Order of two Bloch levels at Γ in a rectangular lattice with plane group pm

A particle in the infinite continuum has H = −∇² + V, with

V = 0.3 C₁ + 0.2 C₂ − 0.3 C₃
C₁ = cos y
C₂ = cos x cos y
C₃ = cos x sin y

The coordinates are the phases bᵢ·r of the cell's reciprocal basis, so ∇² = ∂x² + 0.5∂y², with energies in units of ħ²b₁²/2m. Reciprocal vectors G = (h, j) have integer entries, and |G|² = h² + 0.5j².

At Bloch vector k = (0, 0), sector A is odd under (x, y) → (−x, y). Sector B is even under (−x, y). Bound their lowest levels, E_A and E_B, and Δ = E_B − E_A.

Bounds are rounded outwards (lower ones down, upper ones up). Percentages and bounds on Δ come from the printed numbers.

Term by term V ≥ −(0.3×1 + 0.2×1 + 0.3×1) = −0.8, and subdividing the cell proves V ≥ v = −0.584.

Sector A has symmetrized waves of kinetic energy 1, 1.5, 1.5, …, of which eight are needed.

function | kinetic energy t | mean square
f₁ = sin x | 1 | 1/2
f₂ = sin x cos y | 1.5 | 1/4
f₃ = sin x cos 2y | 3 | 1/4
f₄ = sin 2x | 4 | 1/2
f₅ = sin 2x sin y | 4.5 | 1/4
f₆ = sin 2x cos y | 4.5 | 1/4
f₇ = sin 2x sin 2y | 6 | 1/4
f₈ = sin 2x cos 2y | 6 | 1/4

C₁f₁ = f₂
C₂f₁ = (1/2) f₆
C₃f₁ = (1/2) f₅
Vf₁ = 0.3 f₂ − 0.15 f₅ + 0.1 f₆
C₁f₂ = (1/2) f₁ + (1/2) f₃
C₂f₂ = (1/4) f₄ + (1/4) f₈
C₃f₂ = (1/4) f₇
Vf₂ = 0.15 f₁ + 0.15 f₃ + 0.05 f₄ − 0.075 f₇ + 0.05 f₈

So f₁ has energy θ = 1, and squared couplings (after normalization) w₂ = 0.3²/2 = 0.045, w₅ = 0.15²/2 = 0.01125 and w₆ = 0.1²/2 = 0.005. Orthogonal to f₁ and f₂, H ≥ t + v ≥ 1.5 − 0.584 = 0.916. So E = 0.915 is a lower bound if the Schur complement of H − E on f₁ and f₂ is nonnegative. Each other function lowers that by at most the product of its couplings over t + v − E, which leaves 1/2 × [[a, b], [b, c]], with
a = 0.085 − 0.01625/3.001 ≥ 0.0795
c = 0.2925 − 0.01125/1.501 − 0.0025/2.501 − 0.0040625/4.501 ≥ 0.2831
b = 0.15
As a > 0 and ac ≥ b², E_A ≥ 0.915. From above, f₁ + u f₂ has energy (1 + 0.3 u + 0.75 u²)/(1 + 0.5 u²), and u = −0.52 gives E_A ≤ 0.923.

Sector B starts at t = 0, 0.5, 0.5, …, of which eight are needed.

function | t | mean square
g₁ = 1 | 0 | 1
g₂ = cos y | 0.5 | 1/2
g₃ = cos x | 1 | 1/2
g₄ = cos x cos y | 1.5 | 1/4
g₅ = cos x sin y | 1.5 | 1/4
g₆ = cos 2y | 2 | 1/2
g₇ = cos x cos 2y | 3 | 1/4
g₈ = cos x sin 2y | 3 | 1/4

C₁g₁ = g₂
C₂g₁ = g₄
C₃g₁ = g₅
Vg₁ = 0.3 g₂ + 0.2 g₄ − 0.3 g₅
C₁g₂ = (1/2) g₁ + (1/2) g₆
C₂g₂ = (1/2) g₃ + (1/2) g₇
C₃g₂ = (1/2) g₈
Vg₂ = 0.15 g₁ + 0.1 g₃ + 0.15 g₆ + 0.1 g₇ − 0.15 g₈

Here θ = 0, and w₂ = 0.3²/2 = 0.045, w₄ = 0.2²/4 = 0.01 and w₅ = 0.3²/4 = 0.0225. Keeping g₁ and g₂, with E = −0.111 below 0.5 − 0.584:
a = 0.111 − 0.0325/1.027 ≥ 0.0793
c = 0.3055 − 0.005/0.527 − 0.01125/1.527 − 0.008125/2.527 ≥ 0.2854
b = 0.15
As a > 0 and ac ≥ b², E_B ≥ −0.111. From above, g₁ + u g₂ has energy (0.3 u + 0.25 u²)/(1 + 0.5 u²), and u = −0.52 gives E_B ≤ −0.077.

So far −1.034 ≤ Δ ≤ −0.992, which already puts B lower. Now let P project on a sector's n functions of least kinetic energy, listed above or not. Ritz's upper bound ignores the rest. Schur's lower bound keeps the couplings to them, but lowers V to −0.584 among them. Aronszajn's lowers W = V + 0.584 ≥ 0 to WP(PWP)⁻¹PW, and also bounds the second level, which Temple's inequality needs.

sector | n | Ritz (upper) | Schur | Aronszajn | Temple | (upper − best lower)/splitting | time
A | 1 | 1.00 | 0.73 | 0.78 | no bound | 22% | 3 ms
A | 3 | 0.9222 | 0.9150 | 0.9152 | 0.8882 | 0.69% | 3 ms
A | 8 | 0.91663 | 0.91632 | 0.91632 | 0.91418 | 0.030% | 3 ms
A | 19 | 0.9163582 | 0.9163571 | 0.9163571 | 0.9163409 | 0.00011% | 4 ms
B | 1 | 0.00 | −0.27 | −0.23 | no bound | 23% | 3 ms
B | 3 | −0.077 | −0.111 | −0.109 | −0.167 | 3.1% | 3 ms
B | 8 | −0.0990 | −0.1007 | −0.1006 | −0.1066 | 0.16% | 3 ms
B | 19 | −0.10033398 | −0.10033456 | −0.10033455 | −0.10034273 | 5.6×10⁻⁵% | 4 ms

Hence −1.01669275 ≤ Δ ≤ −1.01669108, and B is lower. Among all the levels at this k (uncertified), E_A is band 4 and E_B is band 1.

First-order perturbation theory gives Δ = −1. Second order gives 1 − 0.045/0.5 − 0.01625/3.5 ≈ 0.905 for A, which is provably too low, by about 1.1% of |Δ|. For B it gives 0 − 0.045/0.5 − 0.0325/1.5 ≈ −0.112, which is provably too low, by about 1.1% of |Δ|.

Against E_A ≈ 0.9163572 (from a more precise calculation), at n = 8 the Ritz value, 0.9166263, is 0.0002691 too high and the Schur bound, 0.9163232, is 0.0000340 too low. The omitted part of the state has mean kinetic energy 6.0 and mean potential −0.02 (uncertified), where the bound assumes −0.584. Giving every omitted function the least of their kinetic energies, 5.5, makes the Schur bound 0.9162819, which multiplies its error by 2.2. Using the floor −0.8 instead makes the Schur bound 0.9163079, which multiplies its error by 1.5.